Ground-state phase diagram of the Ising model on the chain

The infinite chain has a site at every integer x, and R is the distance between two sites. Each site has a spin σ = ±1, and H = Σ J σᵢσⱼ, counting each pair once, with couplings labelled by symmetry class.

class | R² | example | pairs per site
1 | 1 | 0 to 1 | 1
3 | 9 | 0 to 3 | 1
4 | 16 | −3 to 1 | 1

Bound the ground-state energy per site, E₀, for all real J₁, J₃ and J₄.

With spatial averages C = ⟨σᵢσⱼ⟩, the energy per site is E = J₁C₁ + J₃C₃ + J₄C₄. An inequality that holds in every state of a small cluster can be averaged over all the cluster's symmetry images. That makes it a linear constraint on these moments in any configuration, periodic or not. Below, a, b, c, … are the values on a cluster's sites, in order, and brackets give the classes of their pairs.

On the straight row a at −3, b at 0, c at 1 [bc in class 1; ab in 3; ac in 4], ⟨(a−b+c)²⟩ = 3 − 2C₁ − 2C₃ + 2C₄ ≥ 1, as the sum is odd, so L₁ = 1 − C₁ − C₃ + C₄ ≥ 0.
On the sites of L₁, (a+b−c)² ≥ 1 gives L₂ = 1 − C₁ + C₃ − C₄ ≥ 0.
On the sites of L₁, (b+c−a)² ≥ 1 gives L₃ = 1 + C₁ − C₃ − C₄ ≥ 0.
On the sites of L₁, (a+b+c)² ≥ 1 gives L₄ = 1 + C₁ + C₃ + C₄ ≥ 0.
On the straight row a at 2, b at 1, c at 0, d at −1 [ab, bc, cd in 1; da in 3], one of a = b, b = c, c = d, d ≠ a must fail. Their failure rates obey 3(1 − C₁)/2 + (1 + C₃)/2 ≥ 1, or L₅ = 2 − 3C₁ + C₃ ≥ 0.
On the straight row a at 2, b at −1, c at 0, d at 1 [bc, cd, da in 1; ab in 3], one of a = b, b ≠ c, c ≠ d, d ≠ a must fail. Their failure rates obey (1 − C₃)/2 + 3(1 + C₁)/2 ≥ 1, or L₆ = 2 + 3C₁ − C₃ ≥ 0.

These enclose a polytope with 6 vertices. As E is linear, its least value at a vertex bounds E₀ from below.

vertex | k with Lₖ = 0 | C₁ | C₃ | C₄ | E
I | 1, 2, 3, 5 | 1 | 1 | 1 | J₁ + J₃ + J₄
II | 2, 3, 4, 6 | −1 | −1 | 1 | J₄ − J₁ − J₃
III | 1, 3, 6 | −1/3 | 1 | −1/3 | (3J₃ − J₁ − J₄)/3
IV | 2, 4, 5 | 1/3 | −1 | −1/3 | (J₁ − 3J₃ − J₄)/3
V | 1, 4, 5 | 1/2 | −1/2 | −1 | (J₁ − J₃ − 2J₄)/2
VI | 1, 4, 6 | −1/2 | 1/2 | −1 | (J₃ − J₁ − 2J₄)/2

Periodic structures realize these:
I: σ = +1 everywhere.
II: σ = −1 only where x ≡ 0 mod 2 (2-site cell).
III: σ = −1 only where x ≡ 0 mod 3 (3-site cell).
IV: σ = −1 only where x ≡ 0, 1, 2 mod 6 (6-site cell).
V: σ = −1 only where x ≡ 0, 1, 2, 3 mod 8 (8-site cell).
VI: σ = −1 only where x ≡ 0, 1, 3, 6 mod 8 (8-site cell).

As all 6 are realized, the bound is always exact. A realized vertex is a ground state wherever no adjacent vertex (in brackets) is lower:
I: J₁ + J₃ ≤ 0 (II), J₁ + J₄ ≤ 0 (III), J₁ + 3J₃ + 2J₄ ≤ 0 (IV), J₁ + 3J₃ + 4J₄ ≤ 0 (V).
II: J₁ + J₃ ≥ 0 (I), J₁ + 3J₃ ≥ 2J₄ (III), J₁ ≥ J₄ (IV), J₁ + 3J₃ ≥ 4J₄ (VI).
III: J₁ + J₄ ≥ 0 (I), 2J₄ ≥ J₁ + 3J₃ (II), J₁ + 3J₃ + 4J₄ ≤ 0 (VI).
IV: J₁ + 3J₃ + 2J₄ ≥ 0 (I), J₄ ≥ J₁ (II), J₁ + 3J₃ ≥ 4J₄ (V).
V: J₁ + 3J₃ + 4J₄ ≥ 0 (I), 4J₄ ≥ J₁ + 3J₃ (IV), J₃ ≥ J₁ (VI).
VI: 4J₄ ≥ J₁ + 3J₃ (II), J₁ + 3J₃ + 4J₄ ≥ 0 (III), J₁ ≥ J₃ (V).

The last table starts from the box in which each moment has its own range, and admits the Lₖ by cluster size. It counts the region's vertices and those that a structure realizes. The searches whose results were kept took 0.1 s.

inequalities | vertices | realized | relative volume
none | 8 | 2 | 3.60
up to 3 sites | 4 | 2 | 1.20
up to 4 sites | 6 | 6 | 1.00